Landau levels with both Rashba and Dresselhaus coupling

An electron in the continuum plane has H = ½π² + 0.2(σ_xπ_y − σ_yπ_x) + 0.1(σ_xπ_x − σ_yπ_y), with π = p + (−y, x) for a field B = 2, Pauli matrices σ and ħ = m = e = 1. With n the Landau index, the parity (−1)ⁿσ_z is conserved. Enclose E, the lowest Landau level of parity −1.

Bounds, including intermediate ones, are rounded outwards (lower ones down, upper ones up). Relative gaps and percentages come from the printed numbers.

The state (n, σ_z) has energy 2(n + ½). The Rashba term joins (n, ↑) to (n + 1, ↓), with the squared element 2·2·0.2²(n + 1) = 0.16(n + 1). The Dresselhaus term joins (n, ↓) to (n + 1, ↑), with 0.04(n + 1). The sector is a chain with energies aᵢ and bonds bᵢ from i to i + 1:
i | n, spin | aᵢ | bᵢ²
0 | 0, ↓ | 1 | 0.04
1 | 1, ↑ | 3 | 0.32
2 | 2, ↓ | 5 | 0.12
3 | 3, ↑ | 7 | 0.64
4 | 4, ↓ | 9 | 0.2
5 | 5, ↑ | 11 | 0.96

Completing the square on the lowering operator leaves 1 − 0.08 = 0.92 for ↑ and 1 − 0.02 = 0.98 for ↓, so H ≥ 0.92.

Cutting the chain gives upper bounds. For lower bounds, Cauchy–Schwarz trades each bond b of the tail for shifts −w and −b²/w of its two sites. If the tail then stays above ε, there are at most as many levels below ε as negative pivots dᵢ = aᵢ − ε − bᵢ²/dᵢ₊₁.

Keep 3 sites, with w alternating between 0.021 and 0.083 from b₂ on. Site 3 becomes 7 − 0.083 − 0.12/0.021 ≥ 1.2027142, and site 4 becomes 9 − 0.021 − 0.64/0.083 ≥ 1.2681566. Every two sites these rise by 0.19 and 0.14. At ε = 0.9793878:
  d₂ = 4.0206122 − 0.021 ≈ 3.9996122
  d₁ = 2.0206122 − 0.32/3.9996122 ≈ 1.94060444
  d₀ = 0.0206122 − 0.04/1.94060444 ≈ 0.000000065
With no negative pivots, E ≥ 0.9793878. The plain cut at ε = 0.9793923 has
  d₂ = 4.0206077
  d₁ = 2.0206077 − 0.32/4.0206077 ≈ 1.94101774
  d₀ = 0.0206077 − 0.04/1.94101774 ≈ −0.000000046
With one negative pivot, E ≤ 0.9793923.

Keep 4 sites, with w alternating between 0.083 and 0.021 from b₃ on. Site 4 becomes 9 − 0.021 − 0.64/0.083 ≥ 1.268156626, and site 5 becomes 11 − 0.083 − 0.2/0.021 ≥ 1.393190476. Every two sites these rise by 0.14 and 0.19. At ε = 0.979388030:
  d₃ = 6.02061197 − 0.083 ≈ 5.937612
  d₂ = 4.02061197 − 0.12/5.937612 ≈ 4.00040182
  d₁ = 2.02061197 − 0.32/4.00040182 ≈ 1.940620006
  d₀ = 0.02061197 − 0.04/1.940620006 ≈ 0.00000000069
With no negative pivots, E ≥ 0.979388030. The plain cut at ε = 0.979388090 has
  d₃ = 6.02061191
  d₂ = 4.02061191 − 0.12/6.020612 ≈ 4.00068038
  d₁ = 2.02061191 − 0.32/4.00068038 ≈ 1.940625515
  d₀ = 0.02061191 − 0.04/1.940625515 ≈ −0.00000000079
With one negative pivot, E ≤ 0.979388090.

In exact arithmetic, with gaps relative to the cyclotron energy 2:
sites | first w | lower | upper | relative gap | seconds
1 | 0.021 | 0.978 | 1.001 | 0.012 | 0.03
2 | 0.083 | 0.97935 | 0.98020 | 4.3e-4 | 0.03
3 | 0.021 | 0.9793878 | 0.9793923 | 2.3e-6 | 0.04
4 | 0.083 | 0.979388030 | 0.979388090 | 3.0e-8 | 0.03

The eigenstate's weights on sites 0 to 3 are about 0.9892, 0.0105, 2.1e-4 and 7.1e-7 (uncertified). They give ⟨σ_z⟩ ≈ −0.979. Second-order perturbation theory from site 0 gives 1 − 0.04/2 ≈ 0.980000, which is above the best upper bound by 0.031% of 2.

The first three levels of each parity:
parity | level | lower | upper
+1 | 1 | 0.92224 | 0.92225
+1 | 2 | 3.03520 | 3.03521
+1 | 3 | 4.82065 | 4.82066
−1 | 1 | 0.97938 | 0.97939
−1 | 2 | 2.86909 | 2.86910
−1 | 3 | 5.08556 | 5.08557
The ground level has parity +1, and the first gap lies between 0.05713 and 0.05715.